A lower bound from overlapping impurity models for a C₁₄H₁₄ non-Kekulé diradical with one hexagon in the Hubbard model

The molecule is C₁₄H₁₄, with the SMILES [CH2]C(C=C)=CC=Cc1cccc([CH2])c1. Its 14 carbons, numbered in that order, have one π orbital each, and the 14 bonds are 1–2–3–4, 5–6–…–13, 2–5, 8–14 and 12–14. The Hamiltonian is H = −t Σ hᵢⱼ + U Σ nᵢ↑nᵢ↓, where hᵢⱼ = Σσ (c†ᵢσ cⱼσ + h.c.) hops along a bond. Here t = 1 and U = 3, so energies are in units of t.

We bound E₀, the lowest energy of this finite lattice model with 14 π electrons, by writing H as small impurity models plus free electrons.

Bounds are rounded outwards (lower ones down, upper ones up). Gaps and their percentages come from the printed numbers.

The Hückel levels are ±2.218, ±1.963, ±1.550, ±1.194, ±1, ±0.633 and 0 (twice), so 14 free electrons leave an open shell, with two in the two orbitals at 0. The best determinant found, with Sᶻ = 1, gives −8.200 and a matrix-product state of bond dimension 320 gives E₀ ≤ −9.472. The difference, 1.272, serves as the correlation energy.

Let P be the spin-summed density matrix of free electrons at a temperature τ. For τ = 0.7, the best of seven tried for single atoms, the chemical potential is 0.00 and the occupations, each rounded from its full value, are 1.92, 1.89, 1.80, 1.69, 1.61, 1.42, 1.00 (×2), 0.58, 0.39, 0.31, 0.20, 0.11 and 0.08. In P, atom i is tied to just one other orbital, its bath fᵢ ∝ Σ Pᵢⱼcⱼ over j ≠ i. Since 3n↑n↓ = 1.5(n − 1)² + 1.5(n − 1), we take from H, for each atom, the two-orbital piece 1.5(nᵢ − 1)² − vΣσ(c†ᵢσfᵢσ + h.c.), with fᵢ normalized. What remains has no interaction, and the lowest energies of all the parts add up to a lower bound, although the fᵢ overlap. A piece's lowest energy is 0.75 − √(0.5625 + 4v²). Below, fᵢ is row i of 100P, rounded and without its smallest entries; v is tuned; and the slack is the piece's mean in the trial state less its bound.

atom | fᵢ ∝ | v | energy ≥ | slack
1 | 50c₂ − 7c₄ − 6c₆ | 0.32 | −0.2360 | 0.087
2 | 50c₁ + 45c₅ + 44c₃ − 5c₇ | 0.73 | −0.8914 | 0.121
3 | 56c₄ + 44c₂ − 5c₆ | 0.57 | −0.6146 | 0.072
4 | 56c₃ − 7c₁ − 6c₅ | 0.44 | −0.4063 | 0.033
5 | 50c₆ + 45c₂ − 6c₄ − 5c₈ | 0.48 | −0.4683 | 0.145
6 | 50c₅ + 50c₇ − 6c₁ − 5c₃ − 5c₉ − 5c₁₄ | 0.64 | −0.7336 | 0.092
7 | 50c₆ + 45c₈ − 5c₂ − 4c₁₀ − 4c₁₂ | 0.48 | −0.4683 | 0.149
8 | 46c₉ + 46c₁₄ + 45c₇ − 9c₁₁ − 5c₅ − 4c₁₃ | 0.81 | −1.0352 | 0.109
9 | 51c₁₀ + 46c₈ − 9c₁₂ − 5c₆ | 0.48 | −0.4683 | 0.117
10 | 51c₉ + 51c₁₁ − 10c₁₄ − 5c₁₃ − 4c₇ | 0.72 | −0.8737 | 0.075
11 | 51c₁₀ + 45c₁₂ − 9c₈ | 0.43 | −0.3911 | 0.121
12 | 50c₁₃ + 46c₁₄ + 45c₁₁ − 9c₉ − 4c₇ | 0.91 | −1.2185 | 0.107
13 | 50c₁₂ − 5c₁₀ − 4c₈ | 0.34 | −0.2624 | 0.132
14 | 46c₈ + 46c₁₂ − 10c₁₀ − 5c₆ | 0.44 | −0.4063 | 0.130

The 14 pieces add up to at least −8.474. H's one-body matrix less theirs has eigenvalues e = ±0.6641, ±0.5063, ±0.1889, ±0.0287, ±0.0047, ±0.0018 and 0 (twice), and the remainder is Σ e(n − 1) over those orbitals. With 14 electrons Σ e(n − 1) is at least −2.789, so E₀ ≥ −2.789 − 8.474 = −11.263. The 14 pieces' slacks add up to 1.490, which is 83% of the 1.791 between this and the upper bound.

With P unrounded, τ sets how far the baths reach. A piece can also be a bond with its baths (orthogonalized to it and each other), any one-body terms and tuned shares of U. Each bound is found and verified in about 0.2 s for atoms and 0.9 s for bonds, and gaps are shares of the correlation energy.

τ | neighbours' share of Σ Pᵢⱼ², i ≠ j | E₀ ≥ from 14 atoms | gap | E₀ ≥ from 14 bonds | gap
0.1 | 91% | −11.792 | 182% | −10.542 | 84%
0.2 | 92% | −11.689 | 174% | −10.501 | 81%
0.3 | 93% | −11.515 | 161% | −10.413 | 74%
0.5 | 96% | −11.298 | 144% | −10.228 | 59%
0.7 | 98% | −11.259 | 140% | −10.112 | 50%
1 | 99% | −11.311 | 145% | −10.066 | 47%
2 | 99.9% | −11.474 | 157% | −10.216 | 58%

Without baths, the bounds and gaps are −17.116 (601%) for atoms, −14.450 (391%) for bonds, −11.786 (182%) for triples and −10.410 (74%) for connected sets of four. At best, −10.066 ≤ E₀ ≤ −9.472. At other U, the best of those temperatures give:

U | best determinant | E₀ ≤ | τ | E₀ ≥ from atoms | gap | τ | E₀ ≥ from bonds | gap
0.5 | −15.456 | −15.515 | 0.1 | −15.877 | 614% | 0.1 | −15.651 | 231%
1 | −13.817 | −14.047 | 0.2 | −14.757 | 309% | 0.5 | −14.334 | 125%
2 | −10.691 | −11.505 | 0.5 | −12.843 | 164% | 0.7 | −11.992 | 60%
4 | −6.498 | −7.896 | 1 | −9.923 | 145% | 1 | −8.540 | 46%
8 | −3.434 | −4.500 | 2 | −6.351 | 174% | 2 | −5.015 | 48%